Bose–Hubbard model on the sodalite net at filling 1

Each site of the infinite sodalite net (the corners and edges of space-filling truncated octahedra) holds any number of bosons, n = b†b. A site has 4 neighbours.
H = −Σ_⟨ij⟩ K_ij + Σ u_i, with K_ij = b_i†b_j + h.c. and u = 15n(n − 1).
Bound e, the lowest energy per site at mean density ⟨n⟩ = 1.

Bounds and percentage ranges are rounded outwards (lower ends down, upper ends up). Gaps and other percentages come from the printed numbers.

Anderson's bound writes H as a sum of overlapping cluster Hamiltonians h, each at least its lowest level. A chemical potential handles the density: replacing u by v = u − 2n shifts e by −2. Each h conserves N = Σ n, so small N can be diagonalized (levels at or near the minimum are rounded down, to certified floors). For the tail of large N, h is bounded by a sum of one-site floors, since ±K_ij ≤ n_i + n_j.
A bond has h = −K₁₂ + ¼(v₁ + v₂). On |1, 1⟩, |2, 0⟩ (symmetrized) it is [−1, −2; −2, 13/2]. For N = 0…2 the lowest levels are 0, −1.5001, −1.5001. For whole n the floor is 3.75n² − 5.25n ≥ 5n − 6.5 on each end, so h ≥ 5N − 13, which is at least 2 from N = 3 on. So e ≥ 2 + 2 × (−1.5001) ≥ −1.001.

For the star of bonds around a site, let h be 0.8u − 11.04n at the centre, plus the mean of 0.2u − 2.06n − 2K over its 4 neighbours. For N = 0…9 the lowest levels are 0, −11.134, −11.879, −12.524, −13.062, −13.4688, −12.882, −12.096, −11.116, −9.903. For whole n the floor is 12n² − 25.04n ≥ 2n − 15.04 on the centre and 0.75n² − 1.765n ≥ 2n − 4.545 on each of 4 tips, so h ≥ 2N − 33.22, which is at least −13.22 from N = 10 on. The stars add up to H with u replaced by u − 13.1n, so e ≥ 13.1 − 13.4688 ≥ −0.369.

Trial states bound e from above. The best Gutzwiller product of one-site states that was found has n = 1. On-site energy 0 and hopping 0 give e ≤ 0.000. Products of clusters of 2 sites, holding 1/4 of the bonds, give −0.066. Those of 4 sites, holding 1/2 of the bonds, give −0.134. A pair gas starts from n = 1 everywhere, with energy 0. Exciting a bond to (|2, 0⟩ + |0, 2⟩)/√2 costs Δ = 30, with matrix element τ = 2. Let ψ be the square root of a distribution that excites disjoint bonds with weight y² each, y = 0.065. As ψ ≥ 0 and no off-diagonal element of H is positive, other hops can be dropped, and a bond that is excited with probability w adds at most w(Δ − 2τ/y). The monomer–dimer recursion gives w ≥ 0.004104. With 2 bonds per site that adds at most −0.258, so e ≤ −0.258.

In the table, a cluster's bonds first have equal weights within a class, each with its share of its ends. Then each u, n and bond gets its own weight. The chemical potential is optimized for every entry. Sectors up to the listed N are certified one by one, on symmetric states, which hold the lowest level by Perron–Frobenius. A double star is a bond and every bond that touches it. 'With all neighbours' adds every adjacent site, and all bonds among them. Gaps from the reweighted bounds to −0.258 are relative to T = 0.505, the size of the retained hopping energy in the pair gas.
clusters | sites | N ≤ | states in the largest sector | e ≥ (equal) | e ≥ (reweighted) | gap | seconds
bonds | 2 | 24 | 13 | −1.001 | −1.001 | 147% | 0.1
4-rings | 4 | 8 | 29 | −0.554 | −0.554 | 59% | 0.06
stars | 5 | 9 | 71 | −0.451 | −0.369 | 22% | 0.2
double stars | 8 | 17 | 11514 | −0.420 | −0.327 | 14% | 9
bonds with all neighbours | 8 | 17 | 58773 | −0.416 | −0.324 | 13% | 67

Once averaged over the lattice's symmetries, a state has the same ⟨n⟩, ⟨u⟩ and ⟨K⟩ throughout each class, and reweighting exploits that. The optimum of the equally weighted bonds with all neighbours has these uncertified averages:
part | averages | its best share of the class's u or K
α: 2 sites of degree 4 | ⟨n⟩ = 1.00, ⟨u⟩ = 0.57 | 0.86
β: 4 sites of degree 1 | ⟨n⟩ = 1.00, ⟨u⟩ = 0.22 | 0.07
γ: 2 sites of degree 2 | ⟨n⟩ = 1.00, ⟨u⟩ = 0.42 | 0.07
1 bond α–α | ⟨K⟩ = 0.30 | 0.27
4 bonds α–β | ⟨K⟩ = 0.45 | 0.46
2 bonds α–γ | ⟨K⟩ = 0.39 | 0.25
1 bond γ–γ | ⟨K⟩ = 0.54 | 0.02
After reweighting, ⟨u⟩ = 0.40 on sites and ⟨K⟩ = 0.36 on bonds. Leaving the weights of n, of u or of the bonds unoptimized gives −0.366, −0.404 or −0.375. With all weights free, also making equivalent sites agree on every P(n) up to n = 4 adds nothing visible. At the reweighted optimum (−0.324) the 8-site cluster has N = 8. Thus −0.324 ≤ e ≤ −0.258, and the Gutzwiller bound is too high by 51% to 65% of T.

With the hopping scaled by s, using reweighted stars:
s | e ≥ | Gutzwiller e ≤ | its largest |⟨b⟩|
1/4 | −0.019 | 0.000 | 0
1/2 | −0.079 | 0.000 | 0
3/4 | −0.191 | 0.000 | 0
5/4 | −0.624 | 0.000 | 0
3/2 | −0.965 | −0.100 | 0.47
2 | −1.908 | −0.858 | 0.71
As e is concave in s, the true hopping energy at s = 1 is at least (−0.965 + 0.258)/0.5 = −1.414 and at most (−0.258 + 0.079)/0.5 = −0.358.